The mean repulsion in the lowest ¹S° level of Fe²²⁺, from bounds on energies

Fe²²⁺ has four electrons around a clamped point nucleus of charge Z = 26. In the continuum, H = Σᵢ(pᵢ²/2 − 26/rᵢ) + Σᵢ<ⱼ 1/rᵢⱼ hartree. The sector ¹S° has spin 0, L = 0 and odd parity, with multiplets at E₁ ≤ E₂ ≤ …. Enclose the mean of A = Σᵢ<ⱼ 1/rᵢⱼ in the exact state at E₁.

Bounds are rounded outwards (lower ones down, upper ones up), with the last percentage rounded down. Widths and that percentage come from the printed numbers.

Let E(s) be the lowest ¹S° level of H + sA. Using the exact state as a trial function for it gives E(s) ≤ E₁ + s⟨A⟩. So an upper bound on E₁ and a lower bound on E(s) confine ⟨A⟩, from below if s > 0 and from above if s < 0. With 320 Gaussians exp(−Σ aᵢⱼ rᵢ·rⱼ) times u·(v × w), with u, v and w linear in the rᵢ, projected on ¹S°, E₁ ≤ −520.86210. That state has ⟨A⟩ = 22.923, which isn't a bound. A separate calculation gives E₁ ≥ −520.866 and E₂ ≥ −507.218.

The free step is s = −1, where the sector begins with 1s2p²3p at −544.556. It gives ⟨A⟩ ≤ 23.694. For comparison, unscreened orbitals (1s2p²3p) have, in Slater integrals, 2F⁰(1s,2p) + G¹(1s,2p)/3 + F⁰(1s,3p) − G¹(1s,3p)/3 + F⁰(2p,2p) − F²(2p,2p)/5 + 2F⁰(2p,3p) − 2F²(2p,3p)/5 − G⁰(2p,3p) + G²(2p,3p)/5 ≈ (118/243 + 112/6561 + 1783/16384 − 297/65536 + 93/512 − 9/512 + 0.18789 − 4044/390625 − 0.009909 + 0.002265)Z ≈ 0.9409Z = 24.463.

Smaller steps need Temple's inequality, and so a lower bound ρ on the second level of H + sA. For s > 0, A ≥ 0 lets ρ stay at −507.218. For s < 0, H + sA = (1 − |s|)H + |s|(H − A), so ρ = −507.218(1 − |s|) − 544.556|s| will do. We reoptimize the Gaussians for each s, and use the form of the inequality that weights the residual by inverse kinetic energy, in ball arithmetic. The sixth column is the width of E(s)'s enclosure divided by the size of s.
s | ρ | E(s) ≤ | E(s) ≥ | ⟨A⟩ | width per step | seconds
−0.3 | −518.420 | −527.80836 | −527.81427 | ≤ 23.174 | 0.020 | 270
−0.1 | −510.952 | −523.16212 | −523.16708 | ≤ 23.050 | 0.050 | 250
−0.03 | −508.339 | −521.55049 | −521.55530 | ≤ 23.107 | 0.16 | 250
0.03 | −507.218 | −520.17510 | −520.18020 | ≥ 22.730 | 0.17 | 260
0.1 | −507.218 | −518.57749 | −518.58376 | ≥ 22.783 | 0.063 | 250
0.3 | −507.218 | −514.05445 | −514.06643 | ≥ 22.652 | 0.040 | 260

The best steps are 0.1 and −0.1, so 22.783 ≤ ⟨A⟩ ≤ 23.050, a width of 1.2% of 22.923. At s = 0 the same inequality gives E₁ ≥ −520.86704, a width of only 0.0049. The upper bounds at s = 0 and ±0.3 bend as −0.77s², so a step costs about 0.77|s| + 0.0049/|s|. That is least at |s| = 0.080, where the two sides add up to 0.25, against the actual 0.27.

With −520.866 ≤ E₁ ≤ −520.86210, the virial theorem 2E₁ = ⟨A⟩ − 26⟨Σ1/rᵢ⟩ puts ⟨Σ1/rᵢ⟩ in [40.942, 40.954], against 41.89 without repulsion. By Jensen's inequality the mean distance between two electrons is at least 6/23.050 ≥ 0.260, and the trial state's is 0.397. The unscreened 24.463 is at least 6.1% too high.